Lower bounds from spin-reflection positivity for an open chain of 11 sites in the extended Hubbard model

The 11 sites have one orbital each, and the 10 bonds are 1–2–…–11. The Hamiltonian is H = −t Σ hᵢⱼ + U Σ nᵢ↑nᵢ↓ + V Σ (nᵢ − 1)(nⱼ − 1), where hᵢⱼ = Σσ (c†ᵢσ cⱼσ + h.c.) hops along a bond. Here t = 1, U = 12 and V = 2 on the bonds, so energies are in units of t.

E(M) is the lowest energy of this finite lattice model with 11 electrons and Sᶻ = M, that is, with total spin at least M. We certify these energies and the spin gap.

Bounds are rounded outwards (lower ones down, upper ones up), unless marked ≈. Differences and percentages come from the printed numbers.

Sites 1, 3, 5, 7, 9 and 11 form one sublattice, against five in the other, and we start from half the difference, M = 1/2. Exchange particles and holes for the down spins, with a sign on one sublattice. A state becomes a 462×462 matrix W, indexed by the occupations a of six up electrons and b of six down holes. H acts as L(W) = TW + WT + D∘W, where T is the spinless hopping, ∘ multiplies entries, and D(a, b) = ½Σᵢⱼ Vᵢⱼ(aᵢ − bᵢ)(aⱼ − bⱼ) with Vᵢᵢ = 12. Moving one electron from site 1 to 2 costs D = 12 − 2 = 10. The matrix V has no eigenvalue below 8.13, so the cross term −a·Vb is minus a Gram matrix.

Replacing a Hermitian W by |W| can't raise that term and changes no other, so some lowest state has W₀ ⪰ 0 (Lieb). If W ≻ 0 and L(W) ⪰ eW, then E(1/2) tr(W₀W) = tr(W₀L(W)) ≥ e tr(W₀W). This matrix form of Barta's bound needs only 462×462 factorizations for 213,444 amplitudes. The one-electron levels are ±1.932, ±1.732, ±1.414, ±1, ±0.518 and 0. W = 1 has L(W) = 2T, so the lowest six give e ≈ 2×(−6.596) = −13.192. The best determinant found gives −1.97852 and a converged Lanczos vector −2.73680. Errors below are measured from the latter, as shares of the correlation energy between the two, 0.75828.

The matrix exp(−βT) is a projected spin-density-wave state, and multiplying its entries by exp(−gD), a Jastrow factor, keeps it positive. With tr W² = 1 and δ = 10⁻⁷ added to the diagonal, the largest e and the Rayleigh quotient bracket E(1/2) (a dash is below −100):

β | g = 0 | g = 0.05 | g = 0.1 | g = 0.2 | g = 0.3
0.1 | [−7.4, −1.6] | [−9.5, −1.1] | [−10.9, −0.7] | [−12.4, −0.2] | [−13, −0.1]
0.2 | [−4.6, −2.14] | [−6.4, −1.83] | [−8.8, −1.3] | [−11.5, −0.5] | [−12.6, −0.2]
0.3 | [−18, −1.74] | [−3.8, −2.17] | [−6.9, −1.74] | [−10.7, −0.7] | [−12.3, −0.3]
0.5 | [−59, 0.8] | [−12.6, −1.96] | [−4.0, −2.25] | [−9.2, −1.2] | [−11.7, −0.5]
1 | [–, 7.8] | [−38, 0.7] | [−9.1, −2.12] | [−6.9, −1.90] | [−10.7, −0.8]
2 | [–, 13.0] | [−59, 4.3] | [−19, −0.8] | [−8.2, −2.21] | [−10.1, −1.0]

The best lower bound here, at β = 0.3 and g = 0.05, errs by 140%, and the best upper bound, at β = 0.5 and g = 0.1, by 64%. Lanczos vectors grown from W = 1 needn't be positive, so δ is tuned for their lower bounds.

steps | least eigenvalue of W | δ | E(1/2) ≥ | error | E(1/2) ≤ | error
4 | 0.006 | 0.03 | −4.48 | 230% | −2.184 | 73%
8 | −0.03 | 0.1 | −6.93 | 553% | −2.567 | 22%
12 | −0.009 | 0.03 | −7.57 | 637% | −2.664 | 9.6%
16 | −0.01 | 0.1 | −8.48 | 757% | −2.702 | 4.6%
24 | −0.002 | 0.01 | −8.39 | 746% | −2.7305 | 0.83%
32 | −0.001 | 0.003 | −7.48 | 626% | −2.73589 | 0.12%
48 | −6×10⁻⁵ | 3×10⁻⁴ | −5.90 | 417% | −2.73679 | 0.0013%

After 178 Lanczos steps, W's eigenvalues begin 0.446, 0.260, 0.257, 0.208 and 0.206, and two of the 462 are below 10⁻⁷. With δ = 10⁻¹⁰ it proves −2.73687 ≤ E(1/2) ≤ −2.73680, in 2.7 s. Other sectors go the same way.

M | size of W | free electrons | E(M) ≥ | E(M) ≤ | E(M) − E(M − 1)
1/2 | 462 | −13.192 | −2.7369 | −2.7368 | –
3/2 | 330 | −12.156 | −2.4984 | −2.4982 | [0.2384, 0.2387]
5/2 | 165 | −10.156 | −2.0508 | −2.0507 | [0.4474, 0.4477]
7/2 | 55 | −7.328 | −1.4501 | −1.4500 | [0.6006, 0.6008]
9/2 | 11 | −3.864 | −0.7509 | −0.7508 | [0.6991, 0.6993]
11/2 | 1 | 0.000 | 0.0000 | 0.0000 | [0.7508, 0.7509]

So the ground state is a doublet, and the lowest state of higher spin is 0.2384 to 0.2387 above it, against 1.036 for free electrons.